Quantum Max Cut on a graph with 6 vertices and 7 edges, with weights

On 6 qubits, hᵢⱼ = (1 − SWAPᵢⱼ)/2 projects on a singlet. Bound the top eigenvalue λ of Σ w hᵢⱼ over the 7 edges:
w = 3 on 4–5, 4–6
w = 2 on 1–2, 1–4, 2–3, 3–4
w = 1 on 5–6

Bounds are rounded outwards (lower ones down, upper ones up). Percentages come from the printed bounds, and the share of λ that the matching achieves is rounded down.

Any state's score bounds λ from below. A maximum cut, {1,3,5,6} | {2,4}, misses 5–6, and scores 14/2 as a product state. Singlets on the matching 1–2, 4–6 leave 1/4 on the other edges, and score 5 + 10/4 = 7.5.

From above, a star of d edges has Σh ≤ (d+1)/2, so the positive parts of 2⟨h⟩ − 1 form a fractional matching. Its dual, yᵢ + yⱼ ≥ w with y = 5/2 on {4}, 2 on {2} and 1/2 on {5,6} (0 elsewhere), gives λ ≤ (15 + 5.5)/2 = 10.25.

Squares of Hermitian operators are nonnegative, and expand by h² = h and {hᵢⱼ, hᵢₖ} = (hᵢⱼ + hᵢₖ − hⱼₖ)/2.
  (3 − 2(h₁₂ + h₂₃))² = 9 − 6(h₁₂ + h₂₃) − 2h₁₃, weight 8
  (6 − 2(h₁₄ + h₃₄) − 3(h₄₅ + h₄₆))² = 36 − 12(h₁₄ + h₃₄) − 16.5(h₄₅ + h₄₆) − 2h₁₃ − 3(h₁₅ + h₁₆ + h₃₅ + h₃₆) − 4.5h₅₆, weight 4
  (3 − 2(h₄₅ + h₄₆ + h₅₆))² = 9 − 6(h₄₅ + h₄₆ + h₅₆), weight 1
The weighted sum is ≥ 0, with constant 8×9 + 4×36 + 9 = 225. Dropping non-edges, each coefficient of −h should reach 24w:
  1–2, 2–3: 8×6 = 48
  1–4, 3–4: 4×12 = 48
  4–5, 4–6: 4×16.5 + 6 = 72
  5–6: 4×4.5 + 6 = 24
So λ ≤ 225/24 = 9.375.

Diagonalization certifies 9.18051 ≤ λ ≤ 9.18052. Measured from the lower end, the stars are 12% off and these squares 2.1%. At level k of a hierarchy, a semidefinite program finds the best sum of squares of degree-k polynomials in Paulis or swaps:
  Pauli level 1 (8 moments): λ ≤ 13.5001, 47% off
  swap level 1 (25 moments): λ ≤ 9.1963, 0.17% off
  Pauli level 2 (25 moments): λ ≤ 9.1825, 0.022% off
  swap level 2 (31 moments, 0.1 s): λ ≤ 9.18052, <0.001% off

Uncertified ⟨h⟩ at swap level 1 (in brackets, the top eigenstate), for one edge of each symmetry class: 0.74 (0.74) on 1–2, 0.53 (0.53) on 1–4, 0.68 (0.69) on 4–5, 0.04 (0.00) on 5–6.

Total spin 3 scores 0. For each lower total spin S, the top eigenvalue, and its bound from swap level 1 with ⟨hS²⟩ = S(S+1)⟨h⟩ imposed:
  S = 2, irrep [5,1], dimension 6 − 1 = 5: x/2 ≈ 6.419, where x³ − 21x² + 116x − 144 = 0; bound 6.420
  S = 1, irrep [4,2], dimension 15 − 6 = 9: x/2 ≈ 9.181, where x³ − 33x² + 308x − 720 = 0; bound 9.191
  S = 0, irrep [3,3], dimension 20 − 15 = 5: 8.5; bound 8.501
Only S = 1 has a bound reaching λ.

By the printed squares alone, the matching achieves 7.5/9.375 ≥ 80.0% of λ.